Anticommuting sets for the transverse-field Ising model on a tree of seven sites

Each site has a spin ½ with Pauli matrices X, Y, Z, and a string is a product of these. Enclose the lowest eigenvalue E₀ of
  (a) H = Z₁Z₂ + 3Z₂Z₃ + 3Z₂Z₄ + 3Z₄Z₅ + 3Z₄Z₆ + Z₆Z₇ − 2X₁ − 5X₂ − 2X₃ − 2X₄ − 5X₅ − 5X₆ − 5X₇
  (b) H = −2Z₁Z₂ − 2Z₂Z₃ − 2Z₂Z₄ − 2Z₄Z₅ − 2Z₄Z₆ − 2Z₆Z₇ − 5X₁ − 5X₂ − 5X₃ − 5X₄ − 5X₅ − 5X₆ − 5X₇

Bounds are rounded outwards (lower ones down, upper ones up). Percentages come from the rounded numbers as printed.

(a) Giving each term its own lowest eigenvalue, E₀ ≥ −40. These terms anticommute:
  Z₁Z₂ with X₁, X₂
  Z₂Z₃ with X₂, X₃
  Z₂Z₄ with X₂, X₄
  Z₄Z₅ with X₄, X₅
  Z₄Z₆ with X₄, X₆
  Z₆Z₇ with X₆, X₇
A sum Σ aP of mutually anticommuting strings squares to Σ a², so it is at least −√(Σ a²). Splitting the terms into such groups,
  −2X₁ + Z₁Z₂ ≥ −√(4 + 1) = −√5
  −5X₂ + 3Z₂Z₃ ≥ −√(25 + 9) = −√34
  −2X₄ + 3Z₂Z₄ ≥ −√(4 + 9) = −√13
  −5X₅ + 3Z₄Z₅ ≥ −√(25 + 9) = −√34
  −5X₆ + 3Z₄Z₆ ≥ −√(25 + 9) = −√34
  −5X₇ + Z₆Z₇ ≥ −√(25 + 1) = −√26
  −2X₃ ≥ −2
and E₀ ≥ −2 − √5 − √13 − √26 − 3√34 ≥ −30.4335.

Putting a = ⟨P⟩ gives Σ⟨P⟩² ≤ 1 on any such set. These inequalities can be added with weights, even where the sets overlap. The weighted sets
  3 × {Z₁Z₂, X₁}
  4 × {Z₂Z₃, X₂}
  3 × {Z₂Z₃, X₃}
  4 × {Z₂Z₄, X₂}
  3 × {Z₂Z₄, X₄}
  8 × {Z₄Z₅, X₅}
  8 × {Z₄Z₆, X₆}
  7 × {Z₆Z₇, X₇}
add up to 3⟨Z₁Z₂⟩² + 7⟨Z₂Z₃⟩² + 7⟨Z₂Z₄⟩² + 8⟨Z₄Z₅⟩² + 8⟨Z₄Z₆⟩² + 7⟨Z₆Z₇⟩² + 3⟨X₁⟩² + 8⟨X₂⟩² + 3⟨X₃⟩² + 3⟨X₄⟩² + 8⟨X₅⟩² + 8⟨X₆⟩² + 7⟨X₇⟩² ≤ 40. By Cauchy–Schwarz, with each squared coupling divided by its coefficient in that sum,
  ⟨H⟩² ≤ 40·(1/3 + 9/7 + 9/7 + 9/8 + 9/8 + 1/7 + 4/3 + 25/8 + 4/3 + 4/3 + 25/8 + 25/8 + 25/7) = 18685/21,
so E₀ ≥ −29.8289.

For an upper bound, start from the state with X₁ = X₂ = X₃ = X₄ = X₅ = X₆ = X₇ = 1. With c = cos θ and s = sin θ, U = exp(iθG/2) has U†PU = cP + i·sPG if P anticommutes with G. Apply U in turn for
  G = Y₄Z₅, c₁ = 12/13, s₁ = −5/13
  G = Z₄Y₆, c₂ = 12/13, s₂ = −5/13
  G = Y₂Z₄, c₃ = 12/13, s₃ = −5/13
  G = Z₂Y₃, c₄ = 12/13, s₄ = −5/13
Only products of the fixed strings have nonzero means in the starting state, so ⟨Z₁Z₂⟩ = ⟨Z₆Z₇⟩ = 0, ⟨Z₂Z₃⟩ = s₄ = −5/13, ⟨Z₂Z₄⟩ = s₃ = −5/13, ⟨Z₄Z₅⟩ = s₁ = −5/13, ⟨Z₄Z₆⟩ = s₂ = −5/13, ⟨X₁⟩ = ⟨X₇⟩ = 1, ⟨X₂⟩ = c₃c₄ = 144/169, ⟨X₃⟩ = c₄ = 12/13, ⟨X₄⟩ = c₁c₂c₃ = 1728/2197, ⟨X₅⟩ = c₁ = 12/13, ⟨X₆⟩ = c₂ = 12/13. This gives ⟨H⟩ = 3·(−5/13) + 3·(−5/13) + 3·(−5/13) + 3·(−5/13) − 2 − 5·(144/169) − 2·(12/13) − 2·(1728/2197) − 5·(12/13) − 5·(12/13) − 5 ≤ −28.5257.

Hence −29.8289 ≤ E₀ ≤ −28.5257, a gap of 4.6% of the trial energy's depth below the spectrum's mean (at 0). Numerically (uncertified) E₀ ≈ −28.8178, so the lower bound has 78% of the slack. In the numerical ground state the sets have Σ⟨P⟩² ≈ 0.99, 0.86, 0.96, 0.88, 0.75, 1.00, 0.99, 1.00. Equality in the bound would need, among other things, ⟨X₄⟩ ≈ 0.89, ⟨Z₂Z₃⟩ ≈ −0.57 and ⟨X₂⟩ ≈ 0.84, where that state has 0.71, −0.48 and 0.79.

(b) Term by term, E₀ ≥ −47. Grouping the terms,
  −5X₂ − 2Z₁Z₂ ≥ −√(25 + 4) = −√29
  −5X₃ − 2Z₂Z₃ ≥ −√(25 + 4) = −√29
  −5X₄ − 2Z₂Z₄ ≥ −√(25 + 4) = −√29
  −5X₅ − 2Z₄Z₅ ≥ −√(25 + 4) = −√29
  −5X₆ − 2Z₄Z₆ ≥ −√(25 + 4) = −√29
  −5X₇ − 2Z₆Z₇ ≥ −√(25 + 4) = −√29
  −5X₁ ≥ −5
and E₀ ≥ −5 − 6√29 ≥ −37.3110.

The weighted sets
  2 × {Z₁Z₂, X₁}
  2 × {Z₂Z₃, X₃}
  2 × {Z₂Z₄, X₂}
  1 × {Z₂Z₄, X₄}
  2 × {Z₄Z₅, X₅}
  1 × {Z₄Z₆, X₄}
  2 × {Z₄Z₆, X₆}
  2 × {Z₆Z₇, X₇}
add up to 2⟨Z₁Z₂⟩² + 2⟨Z₂Z₃⟩² + 3⟨Z₂Z₄⟩² + 2⟨Z₄Z₅⟩² + 3⟨Z₄Z₆⟩² + 2⟨Z₆Z₇⟩² + 2⟨X₁⟩² + 2⟨X₂⟩² + 2⟨X₃⟩² + 2⟨X₄⟩² + 2⟨X₅⟩² + 2⟨X₆⟩² + 2⟨X₇⟩² ≤ 14. By Cauchy–Schwarz,
  ⟨H⟩² ≤ 14·(4/2 + 4/2 + 4/3 + 4/2 + 4/3 + 4/2 + 25/2 + 25/2 + 25/2 + 25/2 + 25/2 + 25/2 + 25/2) = 4123/3,
so E₀ ≥ −37.0721.

For an upper bound, take these blocks side by side (unnormalized, with Z = 1 on ↑):
  6|↑↑↑⟩ + 5|↑↑↓⟩ + 4|↑↓↑⟩ + 5|↑↓↓⟩ + 5|↓↑↑⟩ + 4|↓↑↓⟩ + 5|↓↓↑⟩ + 6|↓↓↓⟩ on sites 1, 2 and 3, with ⟨X₁⟩ = ⟨X₃⟩ = 50/51, ⟨X₂⟩ = 49/51, ⟨Z₂⟩ = 0, ⟨Z₁Z₂⟩ = ⟨Z₂Z₃⟩ = 10/51
  6|↑↑↑⟩ + 5|↑↑↓⟩ + 5|↑↓↑⟩ + 4|↑↓↓⟩ + 4|↓↑↑⟩ + 5|↓↑↓⟩ + 5|↓↓↑⟩ + 6|↓↓↓⟩ on sites 4, 5 and 6, with ⟨X₄⟩ = 49/51, ⟨Z₄⟩ = ⟨Z₆⟩ = 0, ⟨X₅⟩ = ⟨X₆⟩ = 50/51, ⟨Z₄Z₅⟩ = ⟨Z₄Z₆⟩ = 10/51
  |↑⟩ + |↓⟩ on site 7, with ⟨X₇⟩ = 1, ⟨Z₇⟩ = 0
A term's mean is the product of its parts' means in the blocks. This gives ⟨H⟩ = −2·(10/51) − 2·(10/51) − 2·(10/51) − 2·(10/51) − 5·(50/51) − 5·(49/51) − 5·(50/51) − 5·(49/51) − 5·(50/51) − 5·(50/51) − 5 = −1825/51 ≤ −35.7843.

Hence −37.0721 ≤ E₀ ≤ −35.7843, a gap of 3.6% of the trial energy's depth below the spectrum's mean (at 0). Numerically E₀ ≈ −36.2164, so the lower bound has 66% of the slack. In the ground state the sets have Σ⟨P⟩² ≈ 1.00, 1.00, 0.93, 0.92, 1.00, 0.92, 0.96, 1.00. Equality in the bound would need, among other things, ⟨Z₆Z₇⟩ ≈ 0.38, ⟨Z₁Z₂⟩ ≈ 0.38 and ⟨Z₂Z₃⟩ ≈ 0.38, where that state has 0.20, 0.20 and 0.20.